Bounds from closed walks for the mass-imbalanced Hubbard model on the Kekulé honeycomb lattice at n = 1

Spin-½ electrons move on an infinite two-dimensional lattice with sites A, B, C, D, E and F in each cell. Each cell's bonds, with the far end's cell offset in brackets, are of two types:
  α (in hexagons): A–B, A–F, B–C, C–D, D–E, E–F, with t↑ = 1, t↓ = 0.6
  β (between hexagons): A–D(1,0), B–E(0,1), F–C(1,−1), with t↑ = 0.3, t↓ = 0.18
Each site has three bonds.

  H = Σ_bonds [−t↑ T↑_ij − t↓ T↓_ij] + Σ_sites U d_i,

with T↑_ij = c†_i↑ c_j↑ + h.c., T↓_ij = c†_i↓ c_j↓ + h.c., n_i = n_i↑ + n_i↓ and d_i = n_i↑ n_i↓. Here U = 4. There is n = 1 electron per site, with any magnetization, and e is the ground-state energy per site. What do closed walks prove about e and ⟨d⟩?

Bounds are rounded outwards (lower ones down, upper ones up). Gaps come from the printed bounds, as does the percentage after “at least”, which is rounded down.

The Langer–Mattis bound. The lattice is bipartite, with A, C and E on one side and B, D and F on the other, so averaging over particle–hole conjugation makes every ⟨n_iσ⟩ = ½. Then b_iσ = (2n_i,−σ − 1)c_iσ has {b, b†} = 1 and ⟨{c, b†}⟩ = 0, so c and b obey Pauli's principle as two orbitals would. Since d = (c†b + b†c)/4 + n_σ/2, H is quadratic in them apart from U/4 per site, and a level ε of the spin-up hopping matrix gives the block [[ε, 0.625], [0.625, 0]] for spin up and 0.6 times that for spin down, with U shared in the ratio of the hoppings. Filling the negative levels gives
  e ≥ 1 − avg √(0.64ε² + 1),
where avg is the mean over that matrix's spectrum. The Fermi sea of the mean hopping in a staggered magnetic field ±Δ has ⟨d_i⟩ = ¼ − m_i², m_i being its staggered shift of ⟨n_i↑⟩. With |U|m² ≥ 2Δm − Δ²/|U|,
  e ≤ 1 + Δ²/4 − avg √(0.64ε² + Δ²).

At wave vector k the levels solve ε⁶ − 6.27ε⁴ + (9.5643 − 1.38 cos k₁ − 1.38 cos k₂ − 1.38 cos(k₁ − k₂))ε² − 4.378729 + 1.2162 cos k₁ + 1.2162 cos k₂ − 0.18 cos(k₁ + k₂) + 1.2162 cos(k₁ − k₂) − 0.18 cos(2k₁ − k₂) − 0.18 cos(k₁ − 2k₂) = 0. Let w count the walks of j steps to each site, weighted by the product of their t. Then Σw², averaged over the start, is M_2j = avg ε^2j.
  From A (and likewise B, C, D, E and F), by j:
    1: 1 on B, F; 0.3 on D(1,0). Σw² = 2.09.
    2: 2.09 on A; 1 on C, E; 0.3 on E(0,1), C(1,−1), C(1,0), E(1,0). Σw² = 6.7281.
    3: 3.18 on B, F; 2 on D; 1.227 on D(1,0); 0.39 on F(0,1), B(1,−1); 0.3 on F(−1,1), B(0,−1), D(0,1), D(1,−1), B(1,0), F(1,0). Σw² = 26.574529.
    4: 6.7281 on A; 5.27 on C, E; 1.644 on E(0,1), C(1,−1), C(1,0), E(1,0); 0.6 on A(−1,0), A(1,0); 0.39 on A(−1,1), A(0,−1), A(0,1), A(1,−1); 0.3 on E(−1,1), C(0,−1), C(0,1), E(1,−1); 0.09 on E(1,1), C(2,−1). Σw² ≈ 113.33.
    5: 12.4913 on B, F; 10.72 on D; 5.30643 on D(1,0); 2.5272 on F(0,1), B(1,−1); 2.271 on 4 sites; 2.061 on D(0,1), D(1,−1); 0.69 on 4 sites; 0.39 on B(−1,1), F(0,−1); 0.3 on D(−1,1), D(0,−1); 0.207 on D(1,1), D(2,−1); 0.18 on D(2,0); 0.09 on 4 sites. Σw² ≈ 499.58.
Carried on to j = 6, this gives M_2 = 2.09, M_4 = 6.7281, M_6 = 26.574529, M_8 ≈ 113.33, M_10 ≈ 499.58 and M_12 ≈ 2246.2. Numbers marked ≈ are rounded from exact fractions, which the later steps use.

In x = ε², the square root has negative even derivatives and positive odd ones. So Gauss's quadrature overestimates its mean, and Radau's, with an extra node at x = 0, underestimates it.
  One Gauss node, at M_2: e ≥ 1 − √(0.64 × 2.09 + 1) ≥ −0.5290.
  One Radau node, at M_4/M_2 ≈ 3.2192 with weight M_2²/M_4 ≈ 0.64923, and Δ = 1.7: 1 + 0.7225 − (0.35077) × 1.7 − (0.64923)√(0.64 × 3.2192 + 2.89) gives e ≤ −0.3182.
More nodes are zeros of the orthogonal polynomials P_(j+1) = εP_j − a_j P_(j−1), with a_j = 2.09, 236/209, ≈2.0828, ≈0.34952, ≈2.7242, ≈0.94793. An equation with ≈ has rounded coefficients, and the nodes solve the exact one. Each sum is of weight × square root, and its bound is certified from unrounded values.
  Gauss, to M_6: x² − 5.302x + 4.3532 ≈ 0 at 1.015554 and 4.286480; 0.671516 × 1.284506 + 0.328484 × 1.934773 ≈ 1.498108, so e ≥ −0.4982.
  Radau, to M_8, Δ = 1.7: x² − 5.6516x + 5.4783 ≈ 0 at 1.24252 and 4.40903; 0.07204 × 1.70000 + 0.63205 × 1.91969 + 0.29591 × 2.38993 ≈ 2.04301, so e ≤ −0.3205.
  Gauss, to M_10: x³ − 8.3758x² + 19.922x − 11.859 ≈ 0 at 0.89785, 2.86051 and 4.61740; 0.59003 × 1.25484 + 0.18939 × 1.68248 + 0.22058 × 1.98875 ≈ 1.49772, so e ≥ −0.4978.
  Radau, to M_12, Δ = 1.7: x³ − 9.3237x² + 25.279x − 17.052 ≈ 0 at 1.01005, 3.52680 and 4.78683; 0.02194 × 1.70000 + 0.61697 × 1.88054 + 0.20765 × 2.26873 + 0.15344 × 2.43999 ≈ 2.04303, so e ≤ −0.3205.
Walks of 16, 24 or 32 steps give −0.4977 ≤ e ≤ −0.3205, in <0.1 s. By Radau's rule the lower formula is at most −0.4976.

Anderson's bound instead spreads one cell of H − μN over equivalent terms of an operator h on the sites A00 B00 C00 D01 E01 F01, numbered from 1, and takes its lowest level over all particle numbers. Sites are named by position, so B10 is site B of cell (1,0). The best weights, at μ = 2.07, round to
  h = −3.6(T↓_12 + T↓_23 + T↓_45 + T↓_56)/4 − 0.54 T↓_25 − 6(T↑_12 + T↑_23 + T↑_45 + T↑_56)/4 − 0.9 T↑_25 + 3.34(d_1 + d_3 + d_4 + d_6)/4 + 20.66(d_2 + d_5)/2 − 1.95(n_1 + n_3 + n_4 + n_6)/4 − 10.47(n_2 + n_5)/2.
With 0, 1, 2, … electrons the lowest levels are about 0.00, −6.84, −12.12, −13.63, −14.82, −15.15, −15.475, −15.29, −15.10, −14.05, −12.68, −7.54, −0.84. The proved minimum gives e ≥ [−15.4748 + 2.07 × 6]/6 ≥ −0.5092.
Below, U varies, and the best bounds' gap is relative to |upper bound|.
U | Langer–Mattis | cluster | upper bound | gap
1 | −0.8642 | −0.9325 | −0.8318 | 3.9%
2 | −0.7036 | −0.7569 | −0.5828 | 21%
4 | −0.4977 | −0.5092 | −0.3205 | 55%
8 | −0.3011 | −0.2741 | −0.1652 | 66%
16 | −0.1623 | −0.1334 | −0.0833 | 60%
The cluster is better at U = 8 and 16. At large U the two formulas tend to −2.6752/|U| and −1.3376/|U|.

At U = 4, a matrix-product state of bond dimension 120 on independent strips improves the upper bound to −0.4152, so at least 53% of the gap between the two 32-step bounds lies on the upper side. Thus −0.4977 ≤ e ≤ −0.4152. The lower bound comes from walks of 32 steps, by a separate certificate that is not shown. Since e is concave in U with slope ⟨d⟩, the chord to U = 8 gives ⟨d⟩ ≥ (−0.2741 + 0.4152)/4 ≥ 0.035, and that to U = 2 gives ⟨d⟩ ≤ (−0.4152 + 0.7036)/2 ≤ 0.145. Uncertified, the lower formula's slope is 0.077, and the best trial state has 0.084.